Weighted clusters for a compass-type model on the line graph of the simple cubic lattice, K = (−1, −1, −1)

Spins 1/2 with Pauli matrices σ = (X, Y, Z) sit on the infinite line graph of the simple cubic lattice (a site on each of its bonds, with two sites joined if those bonds meet). Its 3D cell has three sites (A1 to A3), and A2(1,0,0) is A2 shifted by (1,0,0) cells. Each cell's 15 bonds form three symmetry classes:
class 1, K₁ = −1: x-bonds A1–A2(1,0,0), A1–A2(0,−1,0), A1–A3, A1–A3(0,−1,−1), A2–A3, A2–A3(−1,0,−1) (making a connected net)
class 2, K₂ = −1: y-bonds A1–A2, A1–A3(0,0,−1), A2–A3(0,0,−1); z-bonds A1–A2(1,−1,0), A1–A3(0,−1,0), A2–A3(−1,0,0) (making sheets)
class 3, K₃ = −1: x-bonds A1–A1(0,1,0), A2–A2(1,0,0), A3–A3(0,0,1) (making chains)
H = Σ K σᵞᵢσᵞⱼ counts each bond once. Here γ is the bond's own axis. Bound the ground-state energy per site, e.

Bounds are rounded outwards (lower ones down, upper ones up), and a tiny safety margin can shift even round values. Gaps and percentages come from the printed numbers.

Let k₁, k₂, k₃ be the means of ⟨σᵞσᵞ⟩ over each class. Then e = −2k₁ − 2k₂ − k₃. A symmetry that permutes the bonds' axes permutes X, Y and Z with them, by a rotation that includes time reversal if the permutation is odd. A site's half of its bonds splits by axis into anticommuting sums, with norms (3, 1, 1) at A1. Their squares add, so e ≥ −√(3² + 1² + 1²) ≥ −3.3167.

Any state bounds e from above. These repeat a unit along the given cell vectors, perhaps with commuting or disjoint gates on top, so that interval arithmetic can evaluate them on the infinite lattice.
optimized unit | repeated by | e ≤
three unentangled spins | (1,0,0) (0,1,0) (0,0,1) | −3 + 10⁻⁶
three spins with 15 commuting gates exp(−iθSᶻSᶻ), one a bond, in local axes | (1,0,0) (0,1,0) (0,0,1) | −3.0897
one 12-site cluster | (1,1,−2) (1,0,1) (0,1,1) | −3.0523
one 12-site cluster joined by three 4-site gates | (1,0,1) (1,0,−1) (0,2,0) | −3.0841

For Anderson's cluster bound, spread one cell's total couplings, −6 for k₁, −6 for k₂ and −3 for k₃, over the matching terms in a cluster, to make an operator W. Averaged over its symmetry copies, ⟨W⟩ = 3e in the ground state, so e ≥ λ/3 for its lowest eigenvalue λ. The weights can be tuned, and other terms added with weights that cancel over equivalent places, since neither changes that average. These are six of 47 clusters tried with tuned weights, each the best trade-off of bound and simplicity in its size range, except IV, picked as a weaker contrast:
I, a triangle with two of its 18 neighbours: A1, A2, A1(0,1,0), A3(0,0,−1), A1(−1,1,0)
II, a 5-site simplex with two of its 26 neighbours: A1, A2, A3, A1(0,1,0), A3(0,0,−1), A3(−1,0,0), A1(−1,1,0)
III, a 5-site simplex with three of its 26 neighbours: A1, A2, A3, A1(0,1,0), A3(0,0,−1), A2(1,0,0), A3(−1,0,0), A1(−1,1,0)
IV, a class-2 triangle with six of its 18 neighbours: A1, A2, A3(0,0,−1), A3, A1(0,1,0), A2(1,0,0), A1(0,−1,0), A2(−1,0,0), A3(0,0,−2)
V, a 5-site simplex with six of its 26 neighbours: A1, A2, A3, A1(0,1,0), A3(0,0,−1), A2(1,0,0), A2(−1,0,0), A3(−1,0,0), A1(−1,1,0), A2(0,1,0), A2(0,0,1)
VI, a 6-site simplex with seven of its 30 neighbours: A1, A2, A3, A1(0,1,0), A2(1,0,0), A3(0,0,−1), A2(−1,0,0), A1(−1,0,0), A3(−1,0,−1), A3(−1,0,0), A1(−1,1,0), A2(0,−1,0), A2(0,0,−1)

The table has certified lower bounds on e, with the number of free weights in brackets. The gap is from a row's best bound to the best trial state's energy, relative to that energy's magnitude, 3.0897.
cluster | sites | bonds by class | equal weights | tuned weights | added pair terms | added four-site terms | gap | seconds
I | 5 | 2+4+1 | −3.3402 | −3.2809 (4) | −3.2371 (17) | −3.2370 (23) | 4.8% | 0.1
II | 7 | 4+7+2 | −3.5439 | −3.1820 (5) | −3.1223 (20) | −3.1176 (65) | 0.90% | 0.8
III | 8 | 6+9+3 | −3.4028 | −3.1309 (8) | −3.0943 (29) | not run | 0.15% | 0.9
IV | 9 | 6+6+6 | −3.2361 | −3.2140 (2) | −3.2140 (9) | −3.2140 (37) | 4.0% | 0.5
V | 11 | 10+11+4 | −3.1781 | −3.1097 (12) | −3.0933 (65) | not run | 0.12% | 50
VI | 13 | 14+14+6 | −3.1708 | −3.1083 (17) | not run | not run | 0.60% | 60
On V, tuned weights close 77% of the gap from −3.1781 and added pair terms 19%. The 8 sites of III beat the 9 of IV by 0.1197.

Number the sites of V from 1 to 11. Each row's terms share its weight evenly.
for | terms | equal weight | mean in a ground state of that W | tuned weight
k₁ | 1–3, 4–5 | −1.2 | 0.925 | −0.79
k₁ | 1–6, 5–6 | −1.2 | 0.947 | 1.63
k₁ | 2–3, 2–4 | −1.2 | 0.904 | −6.83
k₁ | 7–8, 7–9 | −1.2 | 0.953 | 0
k₁ | 8–11, 9–10 | −1.2 | 0.931 | −0.01
k₂ | 1–2, 2–5 | −12/11 | 0.154 | −1.83
k₂ | 1–5 | −6/11 | 0.186 | 0.09
k₂ | 2–8, 2–9 | −12/11 | 0.185 | −1.83
k₂ | 3–4 | −6/11 | 0.180 | −0.82
k₂ | 3–6, 4–6 | −12/11 | 0.183 | −0.75
k₂ | 3–11, 4–10 | −12/11 | 0.213 | −0.96
k₂ | 8–9 | −6/11 | 0.267 | 0.1
k₃ | 1–4, 3–5 | −1.5 | 0.926 | −0.96
k₃ | 2–6 | −0.75 | 0.925 | −1.83
k₃ | 2–7 | −0.75 | 0.950 | −0.21
Equal weights let k₂ be 0.154 on 1–2 but 0.267 on the equivalent 8–9. Tuning gives these two terms the weights −0.92 and 0.10, and both means become 0.121 in a mixture of the tuned W's lowest states. With these rounded weights, interval Cholesky factorization proves W ≥ −9.3298, so e ≥ −3.1100. The table's −3.1097 comes from a separate certificate, with the weights tuned to seven decimals.

That optimum still tells apart operators that the lattice makes equivalent. Added terms equalize the set below, the best of up to four tried, using two of the 53 further free weights.
added terms | mean beforehand | weight
X₁X₇, X₅X₇ | 0.981 | 0.26
X₁X₁₀, X₅X₁₁ | 0.928 | −0.003
X₆X₈, X₆X₉ | 0.938 | −0.257
The 15 earlier weights are now −1.367, 1.577, −6.46, 0.249, 0.001, −1.786, 0.091, −1.794, −0.792, −0.872, −0.941, 0.094, −0.558, −1.899, −0.543. With this rounding, W ≥ −9.3247, so e ≥ −3.1083, a gain of 0.0017. The table's −3.0933 comes from a separate certificate, with all 65 free weights tuned to seven decimals.

The best lower bound is the table's entry for V with added pair terms, whose certificate isn't printed. So −3.0933 ≤ e ≤ −3.0897, which is 0.0897 to 0.0933 below the unentangled state's −3.
uncertified mean | optimum of cluster V | best trial state | difference × coefficient in e
k₁ | 0.9639 | 0.9682 | −0.0086
k₂ | 0.1010 | 0.0926 | 0.0168
k₃ | 0.9634 | 0.9682 | −0.0048
The last column adds up to 0.0034, which differs from cluster V's gap of 0.0036 owing to rounding.

Retuning cluster V, without added terms, at other values of K₂ gives these bounds, beside its uncertified means:
K₂ | e ≥ | k₁ | k₂ | k₃
−1.75 | −3.3948 | 0.82 | 0.27 | 0.82
−1.5 | −3.2745 | 0.88 | 0.21 | 0.88
−1.25 | −3.1806 | 0.92 | 0.16 | 0.92
−0.75 | −3.0589 | 0.98 | 0.08 | 0.98
−0.5 | −3.0252 | 0.99 | 0.05 | 0.99
0 | −3.0001 | 1.00 | 0.00 | 1.00
Used as a trial state at another K₂, the original ground state has energy e + (2k₂)(K₂ + 1), which can't be below that row's bound. Since e ≤ −3.0897, K₂ = −0.5 gives k₂ ≥ (−3.0252 + 3.0897)/1 ≥ 0.064 and K₂ = −1.25 gives k₂ ≤ (−3.1806 + 3.0897)/(−0.5) ≤ 0.182.